Moment hierarchy for the spin-1/2 Heisenberg model on the square-hexagon-dodecagon lattice with the short diagonals of its hexagons, J = (0.3, −0.3, 1, 0.5)

Spins 1/2 sit on the infinite square-hexagon-dodecagon lattice with the short diagonals of its hexagons. Its 2D cell has twelve sites (A1 to A12), and A12(0,1) is A12 shifted by (0,1) cells. Each cell's 30 bonds form four symmetry classes:
class 1, J₁ = 0.3: A1–A7, A2–A5, A3–A4, A6–A11, A8–A12, A9–A10 (making dimers)
class 2, J₂ = −0.3: A1–A12(0,1), A2–A6, A3–A9(1,0), A4–A10(1,0), A5–A11, A7–A8(0,1) (making dimers)
class 3, J₃ = 1: A1–A2, A3–A7, A4–A5, A6–A9, A8–A11, A10–A12 (making dimers)
class 4, J₄ = 0.5: A1–A3, A1–A5, A2–A4, A2–A7, A3–A5, A4–A7, A6–A8, A6–A10, A8–A10, A9–A11, A9–A12, A11–A12 (short diagonals, making triangles)
H = Σ J Sᵢ·Sⱼ counts each bond once, with ħ = 1. Bound the ground-state energy per site, e.

Bounds and proved ranges are rounded outwards (lower ends down, upper ends up), and a tiny safety margin can shift even round values. Gaps and percentages come from the printed numbers.

Let c₁, c₂, c₃, c₄ be the means of ⟨S·S⟩ over each class. Then e = 0.15 c₁ − 0.15 c₂ + 0.5 c₃ + 0.5 c₄. Adding angular momenta shows −c₂ ≥ −1/4 on a bond, c₃ + c₄ ≥ −1 on a two-arm star (A1, A2, A3) and c₁ + c₃ + c₄ ≥ −3/4 on a triangle (A1, A3, A7). Multiplying by 0.15, 0.35 and 0.15 and summing gives e ≥ −0.5000.

Any state bounds e from above. These repeat a unit along the given cell vectors, perhaps with commuting or disjoint gates on top, so that interval arithmetic can evaluate them on the infinite lattice.
optimized unit | repeated by | e ≤
24 unentangled spins | (1,0) (1,−2) | −0.2016
24 spins with 60 commuting gates exp(−iθSᶻSᶻ), one a bond, in local axes | (1,0) (1,−2) | −0.375 + 10⁻⁶
one 12-site cluster | (1,0) (0,1) | −0.4019
one 12-site cluster joined by two 4-site gates | (1,0) (0,1) | −0.4020

The matrix ⟨P†Q⟩ over any list of operators is positive semidefinite in every state. A ground state averaged over symmetries keeps its energy, so entries can be equated under translations and 12 point operations, and many vanish or coincide by spin symmetries and time reversal. Optimizing over the remaining entries, or moments, is a semidefinite program, whose dual certificate is verified in interval arithmetic. The list is centred on A1, with 1 included, and reach is the sum of an operator's sites' distances from the centre, in bonds. For example, with A1, A7, A12(0,1) as sites 0 to 2, the matrix's real part, summed over components, includes
P \ Q | S₀ | S₁ | S₂ | iS₀×S₁ | iS₀×S₂
S₀ | 3/4 | c₁ | c₂ | −c₁ | −c₂
S₁ | c₁ | 3/4 | ⟨S₁·S₂⟩ | c₁ | 0
S₂ | c₂ | ⟨S₁·S₂⟩ | 3/4 | 0 | c₂
iS₀×S₁ | −c₁ | c₁ | 0 | 3/8 − (1/2)c₁ | (1/2)⟨S₁·S₂⟩
iS₀×S₂ | −c₂ | 0 | c₂ | (1/2)⟨S₁·S₂⟩ | 3/8 − (1/2)c₂

rung | operators added (how many) | moments | e ≥ | relative gap to −0.4020 | uncertified c₁, c₂, c₃, c₄ | seconds
1 | Sᵢ to reach 1 (6) | 9 | −0.6334 | 58% | 0.17, 0.75, −0.72, −0.38 | <0.1
2 | Sᵢ to reach 3 (26) | 57 | −0.6334 | 58% | 0.17, 0.75, −0.72, −0.38 | <0.1
3 | Sᵢ·Sⱼ on bonds to reach 4 (26) | 146 | −0.4396 | 9.4% | 0.11, 0.23, −0.66, −0.18 | <0.1
4 | Sᵢ×Sⱼ on bonds to reach 5 (44) | 493 | −0.4066 | 1.1% | 0.10, 0.07, −0.68, −0.14 | 0.1
5 | rank-2 SᵢSⱼ on bonds to reach 4 (26) | 493 | −0.4066 | 1.1% | 0.10, 0.07, −0.68, −0.14 | 0.1
6 | products of spins two steps apart to reach 3 (72) | 1251 | −0.4058 | 0.95% | 0.10, 0.06, −0.68, −0.14 | 0.8
7 | three-spin products to reach 2 (40) | 1392 | −0.4050 | 0.75% | 0.10, 0.06, −0.69, −0.14 | 0.8
8 | Sᵢ to reach 4 (42); Sᵢ·Sⱼ on bonds to reach 5 (44); Sᵢ×Sⱼ on bonds to reach 7 (76); rank-2 SᵢSⱼ on bonds to reach 5 (44); three-spin products to reach 4 (164) | 4425 | −0.4047 | 0.67% | 0.10, 0.05, −0.69, −0.13 | 16
Rank 2 is the symmetric traceless part of the tensor product, and pairs two steps apart get all three products. Three-spin products live on connected triples, as Sᵢ(Sⱼ·Sₖ) and Sᵢ·(Sⱼ×Sₖ). The levels of a bond require −c₂ ≥ −0.25, but rungs 1 and 2 have −0.75 and −0.75. Rung 3 has −0.23.

Starting from rung 7's −0.4050, each group of operators is either dropped or extended by one shell, and the extensions' gains were used to choose rung 8:
operators | e ≥ if dropped | next reach (how many) | moments | e ≥ if extended
Sᵢ | −0.4067 | 4 (42) | 1801 | −0.4050
Sᵢ·Sⱼ on bonds | −0.4050 | 5 (44) | 1578 | −0.4050
Sᵢ×Sⱼ on bonds | −0.4080 | 6 (54) | 1592 | −0.4050
rank-2 SᵢSⱼ on bonds | −0.4050 | 5 (44) | 1578 | −0.4050
products of spins two steps apart | −0.4052 | 4 (144) | 2181 | −0.4050
three-spin products | −0.4058 | 3 (104) | 1899 | −0.4049
Dropping Sᵢ×Sⱼ on bonds costs most, 0.003 or 100% of that rung's gap. Adding Sᵢ·Sⱼ on bonds gained 0.1938 at first, but none of that is lost by dropping them now.

Rung 8 raises the −0.5000 worked out above to −0.4047, with a separate certificate that isn't printed. So −0.4047 ≤ e ≤ −0.4020, which is 0.2004 to 0.2031 below the unentangled state's −0.2016. Diagonalizing 12 sites with periods (1,0) (0,1) gives an uncertified −0.4034. Minimizing and maximizing a mean under rung 7 and e ≤ −0.4020 bounds it too.
symmetry-averaged mean | rung 8, uncertified | best trial state | proved range
c₁ | 0.097 | 0.097 | 0.066 to 0.126
c₂ | 0.053 | 0.018 | 0.009 to 0.104
c₃ | −0.688 | −0.693 | not run
c₄ | −0.135 | −0.135 | −0.174 to −0.093
S·S on A1–A8(0,1) (2 steps) | 0.018 | not run | −0.034 to 0.068
S·S on A1–A4 (2 steps) | 0.119 | not run | 0.083 to 0.153
S·S on A1–A6(0,1) (3 steps) | 0.012 | not run | −0.031 to 0.062
S·S on A1–A9 (3 steps) | 0.048 | not run | not run
S·S on A1–A3(−1,0) (4 steps) | 0.010 | not run | not run

At other values of J₁, rung 7 and a state with commuting gates, its repeating unit and angles chosen afresh for each row, give these bounds, beside the rung's uncertified means:
J₁ | e ≥ | e ≤ | relative gap | c₁ | c₂ | c₃ | c₄ | S·S on A1–A8(0,1)
−0.3 | −0.4401 | −0.3803 | 16% | 0.14 | 0.06 | −0.66 | −0.16 | 0.03
−0.1 | −0.4271 | −0.3749 | 14% | 0.12 | 0.06 | −0.67 | −0.16 | 0.03
0.1 | −0.4154 | −0.3749 | 11% | 0.11 | 0.06 | −0.68 | −0.15 | 0.02
0.5 | −0.3961 | −0.3749 | 5.7% | 0.08 | 0.06 | −0.69 | −0.13 | 0.01
0.7 | −0.3887 | −0.3749 | 3.7% | 0.07 | 0.06 | −0.69 | −0.12 | 0.01
1.1 | −0.4201 | −0.4124 | 1.9% | −0.73 | 0.09 | −0.01 | 0.003 | −0.11